Bounds from closed walks for the attractive Hubbard model on the diamond lattice at n = 1

Spin-½ electrons move on an infinite three-dimensional lattice with sites A and B in each cell. Each cell's bonds, with the far end's cell offset in brackets, are A–B, B–A(1,0,0), B–A(0,1,0), B–A(0,0,1). Each site has four bonds.

  H = −Σ_bonds t T_ij + Σ_sites U d_i,

with T_ij = Σ_σ (c†_iσ c_jσ + h.c.), n_i = n_i↑ + n_i↓ and d_i = n_i↑ n_i↓. Here t = 1 and U = −4. There is n = 1 electron per site, and e is the ground-state energy per site. What do closed walks prove about e and ⟨d⟩?

Bounds are rounded outwards (lower ones down, upper ones up). Gaps come from the printed bounds.

The Langer–Mattis bound. The lattice is bipartite, with A on one side and B on the other, so averaging over particle–hole conjugation makes every ⟨n_iσ⟩ = ½. Then b_iσ = (2n_i,−σ − 1)c_iσ has {b, b†} = 1 and ⟨{c, b†}⟩ = 0, so c and b obey Pauli's principle as two orbitals would. Since d = (c†b + b†c)/4 + n_σ/2, H is quadratic in them apart from U/4 per site, and a level ε of the hopping matrix gives the block [[ε, −0.5], [−0.5, 0]] for each spin. Filling the negative levels gives
  e ≥ −1 − avg √(ε² + 1),
where avg is the mean over that matrix's spectrum. The Fermi sea in a staggered potential ±Δ, averaged over its sign, has ⟨d_i⟩ = ¼ + m_i², m_i being its staggered shift of ⟨n_i↑⟩. With |U|m² ≥ 2Δm − Δ²/|U|,
  e ≤ −1 + Δ²/4 − avg √(ε² + Δ²).

At wave vector k the levels solve ε² − 4 − 2 cos k₁ − 2 cos k₂ − 2 cos k₃ − 2 cos(k₁ − k₃) − 2 cos(k₁ − k₂) − 2 cos(k₂ − k₃) = 0. Let w count the walks of j steps to each site. Then Σw², averaged over the start, is M_2j = avg ε^2j.
  From A (and likewise B), by j:
    1: 1 on B(−1,0,0), B(0,−1,0), B(0,0,−1), B. Σw² = 4.
    2: 4 on A; 1 on A(−1,0,0), A(−1,0,1), A(−1,1,0), A(0,−1,0), A(0,−1,1), A(0,0,−1), A(0,0,1), A(0,1,−1), A(0,1,0), A(1,−1,0), A(1,0,−1), A(1,0,0). Σw² = 28.
    3: 7 on 4 sites; 2 on 12 sites; 1 on 12 sites. Σw² = 256.
    4: 28 on A; 12 on 12 sites; 4 on 6 sites; 2 on 24 sites; 1 on 12 sites. Σw² = 2716.
    5: 64 on 4 sites; 30 on 12 sites; 17 on 12 sites; 6 on 16 sites; 3 on 24 sites; 2 on 12 sites; 1 on 12 sites. Σw² = 31504.
    6: 256 on A; 141 on 12 sites; 72 on 6 sites; 42 on 24 sites; 24 on 12 sites; 9 on 24 sites; 6 on 8 sites; 3 on 48 sites; 1 on 12 sites. Σw² = 387136.
So M_2 = 4, M_4 = 28, M_6 = 256, M_8 = 2716, M_10 = 31504 and M_12 = 387136.

In x = ε², the square root has negative even derivatives and positive odd ones. So Gauss's quadrature overestimates its mean, and Radau's, with an extra node at x = 0, underestimates it.
  One Gauss node, at M_2: e ≥ −1 − √(4 + 1) ≥ −3.2361.
  One Radau node, at M_4/M_2 = 7 with weight M_2²/M_4 = 4/7, and Δ = 1.4: −1 + 0.49 − (3/7) × 1.4 − (4/7)√(7 + 1.96) gives e ≤ −2.8204.
More nodes are zeros of the orthogonal polynomials P_(j+1) = εP_j − a_j P_(j−1), with a_j = 4, 3, 5, 3.4, 371/85, 23635/6307. Each sum is of weight × square root, and its bound is certified from unrounded values.
  Gauss, to M_6: x² − 12x + 20 = 0 at 2.00000 and 10.00000; 0.75000 × 1.73205 + 0.25000 × 3.31662 ≈ 2.12819, so e ≥ −3.1282.
  Radau, to M_8, Δ = 1.23: 5x² − 77x + 219 = 0 at 3.76427 and 11.63573; 0.23288 × 1.23000 + 0.62581 × 2.29721 + 0.14131 × 3.62610 ≈ 2.23646, so e ≤ −2.8582.
  Gauss, to M_10: 17x³ − 336x² + 1635x − 1484 = 0 at 1.17411, 5.82348 and 12.76711; 0.51923 × 1.47449 + 0.39571 × 2.61218 + 0.08506 × 3.71041 ≈ 2.11487, so e ≥ −3.1149.
  Radau, to M_12, Δ = 1.19: 371x³ − 8723x² + 57092x − 93281 = 0 at 2.46478, 7.56767 and 13.47969; 0.15203 × 1.19000 + 0.53929 × 1.96999 + 0.25206 × 2.99729 + 0.05662 × 3.85951 ≈ 2.21733, so e ≤ −2.8633.
Walks of 16 steps give −3.1122 ≤ e ≤ −2.8642, and of 24 or 32 steps give −3.1114 ≤ e ≤ −2.8645, in <0.1 s. By Radau's rule the lower formula is at most −3.1113.

Anderson's bound instead spreads one cell of H − μN over equivalent terms of an operator h on the sites A000 B000 A001 B001 A010 A100, numbered from 1, and takes its lowest level over all particle numbers. Sites are named by position, so B100 is site B of cell (1,0,0). The best weights, at μ = −2, round to
  h = −3(T_12 + T_25 + T_26)/3 − T_23 − 8 d_2 + 4 n_2.
With 0, 1, 2, … electrons the lowest levels are about 0.00, −0.83, −2.472, −2.472, −2.472, −2.472, −2.472, −2.472, −2.472, −2.472, −2.472, −0.83, 0.00. The proved minimum gives e ≥ [−2.4722 − 2 × 2]/2 = −3.2361.
Below, U varies, and the best bounds' gap is relative to U/2 minus the upper bound.
U | Langer–Mattis | cluster | upper bound | gap
−1 | −2.0750 | −2.2656 | −2.0432 | 2.1%
−2 | −2.3905 | −2.5616 | −2.2949 | 7.4%
−4 | −3.1114 | −3.2361 | −2.8645 | 29%
−8 | −4.7694 | −4.8103 | −4.4788 | 61%
−16 | −8.4566 | −8.4061 | −8.2470 | 64%
The cluster is better at U = −16. At large |U| the two formulas tend to U/2 − 8/|U| and U/2 − 4/|U|.

Thus, at U = −4, −3.1114 ≤ e ≤ −2.8645. The lower bound comes from walks of 32 steps, by a separate certificate that is not shown. Since e is concave in U with slope ⟨d⟩, the chord to U = 0 gives ⟨d⟩ ≥ (−1.8014 + 2.8645)/4 ≥ 0.265, and that to U = −16 gives ⟨d⟩ ≤ (−2.8645 + 8.4061)/12 ≤ 0.462. The bound −1.8014 at U = 0 is from the same Gauss rule. Uncertified, the lower formula's slope is 0.384.